Contact forces on a line: energy bounds for AAAABBB with masses 3 : 2

Particles on a continuous line, at zero total momentum, have H = Σpᵢ²/2mᵢ − Σgᵢⱼ δ(xᵢ − xⱼ), with ħ = 1, masses m_A = 3 and m_B = 2, and couplings g_AA = −1, g_AB = 3 and g_BB = 2. Like particles are bosons. Bound the bottom E of the spectrum of AAAABBB, and test its stability.

Bounds given as decimals are rounded outwards (lower ones down, upper ones up), and decimal values of ε down. Percentages come from the printed numbers.

Pairs. If the kinetic energy is shared out as Σaᵢⱼpᵢⱼ², with pᵢⱼ conjugate to xᵢ − xⱼ, each attractive pair contributes at least −g²/4a. With μ the reduced mass, the naive a = 1/(12μ) drops the pairs' overall motion, and Hall and Post's a = (mᵢ + mⱼ)/(2μΣm) does not. Their optimized version also mixes spectators' momenta into each pᵢⱼ (particles are numbered alphabetically). Percentages are gaps to the best upper bound, relative to its size.
The attractive pairs AB and BB get a = (5/72, 1/12) and E ≥ 12 × (−162/5) + 3 × (−12) = −2124/5 (272%), or a = (25/216, 1/9) and E ≥ 12 × (−486/25) + 3 × (−9) = −6507/25 (128%). With p₁₅ = (p₁ − p₅)/2 − (21/304)(p₂ + p₃ + p₄) − (3/304)(p₆ + p₇) and p₅₆ = (p₅ − p₆)/2, the shares can be a = (0.1715, 0.1135), rounded down, and E ≥ −183.9 (61%).

Orderings. Cut space into the orderings of the particles, and split each contact's g into shares y and y′ for the two orderings that meet there. In one ordering, give the particles numbers u that step up by y from left to right. Completing the squares |∂ᵢΨ + 2mᵢuᵢΨ|², with Σmu shifted to 0, absorbs those shares and leaves the energy ε = −2[Σmu² − (Σmu)²/Σm], so E ≥ min ε. One choice is y = g/2. Another is Barta's, 2mᵢuᵢ = −∂ᵢ ln ψ for ψ = exp(−Σκᵢⱼ|xᵢ − xⱼ|) with κ = μg, and then ε is ψ's local energy. Mirror images are counted together.
Here κ = −3/2 (AA), 18/5 (AB) and 2 (BB).
ordering | ε for y = g/2 | 2mu from ψ | its ε
AAAABBB | −40 | −63/10, −93/10, −123/10, −153/10, 52/5, 72/5, 92/5 | −12439/50
AAABABB | −4481/36 | −63/10, −93/10, −123/10, 16/5, −81/10, 72/5, 92/5 | −9811/50
AAABBAB | −4265/36 | −63/10, −93/10, −123/10, 16/5, 36/5, −9/10, 92/5 | −7327/50
AAABBBA | −433/4 | −63/10, −93/10, −123/10, 16/5, 36/5, 56/5, 63/10 | −4987/50
AABAABB | −97 | −63/10, −93/10, −4, −51/10, −81/10, 72/5, 92/5 | −8839/50
AABABAB | −977/4 | −63/10, −93/10, −4, −51/10, 36/5, −9/10, 92/5 | −1271/10
AABABBA | −8297/36 | −63/10, −93/10, −4, −51/10, 36/5, 56/5, 63/10 | −803/10
AABBAAB | −109 | −63/10, −93/10, −4, 0, 21/10, −9/10, 92/5 | −5527/50
AABBABA | −8225/36 | −63/10, −93/10, −4, 0, 21/10, 56/5, 63/10 | −3187/50
AABBBAA | −131 | −63/10, −93/10, −4, 0, 4, 93/10, 63/10 | −2503/50
ABAAABB | −2273/36 | −63/10, −56/5, −21/10, −51/10, −81/10, 72/5, 92/5 | −9523/50
ABAABAB | −1514/9 | −63/10, −56/5, −21/10, −51/10, 36/5, −9/10, 92/5 | −7039/50
ABAABBA | −157 | −63/10, −56/5, −21/10, −51/10, 36/5, 56/5, 63/10 | −4699/50
ABABAAB | −7229/36 | −63/10, −56/5, −21/10, 0, 21/10, −9/10, 92/5 | −6211/50
ABABABA | −342 | −63/10, −56/5, −21/10, 0, 21/10, 56/5, 63/10 | −3871/50
ABBAAAB | −2777/36 | −63/10, −56/5, −36/5, 51/10, 21/10, −9/10, 92/5 | −7039/50
BAAAABB | −206/9 | −92/5, 9/10, −21/10, −51/10, −81/10, 72/5, 92/5 | −11863/50
BAAABAB | −3089/36 | −92/5, 9/10, −21/10, −51/10, 36/5, −9/10, 92/5 | −9379/50
BAABAAB | −89 | −92/5, 9/10, −21/10, 0, 21/10, −9/10, 92/5 | −8551/50
Halving is limited by ABABABA, where u = (0, 3/2, 3, 9/2, 6, 15/2, 9) and E ≥ −2[1071/2 − 81²/18] = −342 (199%). Barta's choice is limited by AAAABBB, and gives E ≥ −12439/50 (118%).

Best shares. Maximizing min ε, with y + y′ ≥ g at each contact, is a convex problem, whose solution is rounded here. The last column compares its multipliers with the orderings' probabilities in the best one-term trial state, each rounded so that they add up to 1.
ordering | y | ε | probability
AAAABBB | −0.5, −0.5, −0.5, 3.35, 1, 1 | −119.2 | 0.041 / 0.025
AAABABB | −0.5, −0.5, 1.9, −0.35, 2.98, 1 | −119.3 | 0.050 / 0.034
AAABBAB | −0.5, −0.5, 2.18, 1, 0.02, 2.73 | −119.6 | 0.057 / 0.047
AAABBBA | −0.5, −0.5, 2.44, 1, 1, 0.27 | −119.3 | 0.058 / 0.069
AABAABB | −0.5, 0.64, 1.1, −0.5, 3.24, 1 | −119.8 | 0.054 / 0.041
AABABAB | −0.5, 0.78, 0.82, 1.66, −0.24, 2.91 | −118.8 | 0.062 / 0.057
AABABBA | −0.5, 0.97, 0.56, 2.01, 1, 0.09 | −119.4 | 0.065 / 0.083
AABBAAB | −0.5, 1.01, 1, 1.34, −0.5, 3.12 | −119.3 | 0.062 / 0.065
AABBABA | −0.5, 1.19, 1, 0.99, 1.61, −0.12 | −119.4 | 0.068 / 0.094
AABBBAA | −0.5, 1.39, 1, 1, 1.39, −0.5 | −119.5 | 0.032 / 0.047
ABAAABB | −0.5, 2.36, −0.5, −0.5, 3.41, 1 | −119.2 | 0.051 / 0.041
ABAABAB | −0.46, 2.22, −0.5, 1.94, −0.41, 3.03 | −119.5 | 0.061 / 0.057
ABAABBA | −0.34, 2.03, −0.5, 2.29, 1, −0.03 | −119.7 | 0.066 / 0.083
ABABAAB | −0.36, 1.99, 0.48, 1.06, −0.5, 3.25 | −119.2 | 0.062 / 0.064
ABABABA | −0.25, 1.81, 0.71, 0.71, 1.81, −0.25 | −118.7 | 0.035 / 0.047
ABBAAAB | −0.12, 1, 2.52, −0.5, −0.5, 3.34 | −119.5 | 0.058 / 0.057
BAAAABB | 3.5, −0.5, −0.5, −0.5, 3.53, 1 | −119.4 | 0.041 / 0.028
BAAABAB | 3.46, −0.5, −0.5, 2.16, −0.53, 3.12 | −119.4 | 0.050 / 0.039
BAABAAB | 3.36, −0.5, 0.84, 0.84, −0.5, 3.36 | −119.4 | 0.027 / 0.022
So E ≥ −119.8, and with six decimals in y, E ≥ −119.4 (4.5%, 0.2 s).

Upper bounds. The state exp(−Σ c × gap between neighbours) is continuous if each rate c depends only on the two groups that the gap separates, and an ordering then has weight Π1/c, as does its mirror image.
Barta's ψ has c = 63/10 (A|AAABBB), 92/5 (B|AAAABB), 78/5 (AA|AABBB), 35/2 (AB|AAABB), 164/5 (BB|AAAAB), 279/10 (AAA|ABBB), 98/5 (AAB|AABB), 247/10 (ABB|AAAB) and 216/5 (BBB|AAAA), and the weighted mean of its ε gives E ≤ −101.7. Rates (11, 16, 20, 20, 28, 29, 24, 27, 37) give −112.7, and a sum of six such terms gives −114.3 (14 s).

Result. The same method bounds the fragments, whose energies are the break-up thresholds. For the whole cluster, −119.4 ≤ E ≤ −114.3. The thresholds obey E(AAABBB) ≥ −92.9, E(AABBB) + E(AA) ≥ −64.6, E(AAAABB) ≥ −57.7 and E(AAABB) + E(AB) ≥ −50.8, and the rest are no lower than the last, so AAAABBB is stable by at least 21.